Temple and Schur bounds for Mn₃Fe as a triangle with a dangling site

Sites 1, 2, 4 are Mn²⁺ (s = 5/2); site 3 is Fe³⁺ (s = 5/2). H = Σ J Sᵢ·Sⱼ over 4 bonds (model values, cm⁻¹):
J = 22 on 3–4
J = 11 on 2–3
J = 10 on 1–3
J = 2 on 1–2
Bound E(S), the lowest energy of total spin S, and find the ground state's spin.

Bounds are rounded outwards (lower ones down, upper ones up), and the squared elements w and the terms of Schur's sum are rounded up. Errors and differences come from the printed numbers.

With S(…) summing spins, H is H₀ = 2 S₁·S₂ + 11 S(1,2,4)·S₃ plus V = −S₁·S₃ + 11 S₃·S₄. If S(1,2) and S(1,2,4) have spins a and b, H₀ has Kambe's levels ε = a(a+1) − 5.5 b(b+1) + 5.5 S(S+1) − 65.625. Piece by piece,
  −S₁·S₃ ≥ −(5/2)×(5/2) = −6.25
  11 S₃·S₄ ≥ −11×(5/2)×(5/2 + 1) = −96.25
So V ≥ −6.25 − 96.25 = −102.5.

By Weyl, a sector's nth level is at least its nth ε − 102.5; ρ is this bound for n = 2. Its first Kambe state has ⟨H⟩ = η ≥ E, where each bond of V adds J × projection factors × the dot product of the groups it joins. V's squared elements w to other states follow from 6j symbols, and only nonzero ones are listed. Temple gives E ≥ η − Σw/(ρ − η) if η < ρ. The Schur complement gives E ≥ L if L < ρ and Σ w/(ε − 102.5 − L) ≤ η − L.

S = 5, 21 multiplets: (a, b) = (5, 15/2) at ε = −221.25, (4, 13/2) at −148.75, (5, 13/2) at −138.75, (3, 11/2) at −85.25, …
  η = −221.25 − 1×(1/3)×(−85/4) + 11×(1/3)×(−85/4) = −3505/12, between −292.084 and −292.083, and ρ = −251.25.
  To (4, 13/2) at −148.75: w < 2.381
  To (5, 13/2) at −138.75: w = (−1 − 2×11)²×50/63 < 419.9
  Temple: E ≥ −292.084 − 422.281/40.833 ≥ −302.43.
  Schur: L = −299.36 works, as 2.381/48.11 + 419.9/58.11 ≤ 0.05 + 7.226 = 7.276 ≤ 7.276.

S = 4, 24 multiplets: (a, b) = (4, 13/2) at ε = −203.75, (5, 13/2) at −193.75, (3, 11/2) at −140.25, (4, 11/2) at −132.25, …
  η = −203.75 − 1×(4/13)×(−75/4) + 11×(5/13)×(−75/4) = −3605/13, between −277.308 and −277.307, and ρ = −296.25.
  To (5, 13/2) at −193.75: w < 0.6935
  To (3, 11/2) at −140.25: w < 3.989
  To (4, 11/2) at −132.25: w = (−1 − 2×11)²×350/507 < 365.2
  To (5, 11/2) at −122.25: w < 0.005479
  Temple fails, as η ≥ ρ.
  Schur: L = −296.31 works, as 0.6935/0.06 + 3.989/53.56 + 365.2/61.56 + 0.005479/71.56 ≤ 11.559 + 0.075 + 5.933 + 0.001 = 17.568 ≤ 19.002.

S = 3, 24 multiplets: (a, b) = (3, 11/2) at ε = −184.25, (4, 11/2) at −176.25, (5, 11/2) at −166.25, (2, 9/2) at −129.75, …
  η = −184.25 − 1×(3/11)×(−65/4) + 11×(5/11)×(−65/4) = −11487/44, between −261.069 and −261.068, and ρ = −278.75.
  To (4, 11/2) at −176.25: w < 1.866
  To (2, 9/2) at −129.75: w < 4.734
  To (3, 9/2) at −123.75: w = (−1 − 2×11)²×135/242 < 295.2
  To (4, 9/2) at −115.75: w < 0.01968
  Temple fails, as η ≥ ρ.
  Schur: L = −278.91 works, as 1.866/0.16 + 4.734/46.66 + 295.2/52.66 + 0.01968/60.66 ≤ 11.663 + 0.102 + 5.606 + 0.001 = 17.372 ≤ 17.841.

Diagonalization certifies −295.8387 ≤ E(5) ≤ −295.8386. Errors from that upper end, relative to η − E ≈ −292.083 + 295.8386 = 3.7556, with Schur and Ritz keeping the lowest Kambe states exactly:
  Weyl: ≥ −323.75 (743%)
  Temple: ≥ −302.43 (176%)
  1 state: ≥ −299.36 (94%), ≤ −292.083 (100%)
  2 states: ≥ −299.35 (93%), ≤ −292.10 (99.5%)
  3 states: ≥ −295.99 (4.0%), ≤ −295.63 (5.6%)
  5 states: ≥ −295.98 (3.8%), ≤ −295.63 (5.6%)
  9 states: ≥ −295.8429 (0.11%), ≤ −295.8305 (0.22%)
  16 states: ≥ −295.8387 (<0.01%), ≤ −295.8385 (<0.01%)
Second-order perturbation theory, −292.083 − 2.381/72.5 − 419.9/82.5 ≈ −297.21, is too low by 37% of η − E.

For other spins Weyl gives E(2) ≥ −265.25 from (2, 9/2), E(6) ≥ −257.75 from (5, 15/2), E(1) ≥ −241.75 from (1, 7/2), and no less for the rest. That leaves S = 4 and 5 open. With every sector diagonalized, E(5) ≤ −295.8386 and any other spin has E ≥ −281.067, so 5 is lowest, by at least 14.7716 cm⁻¹.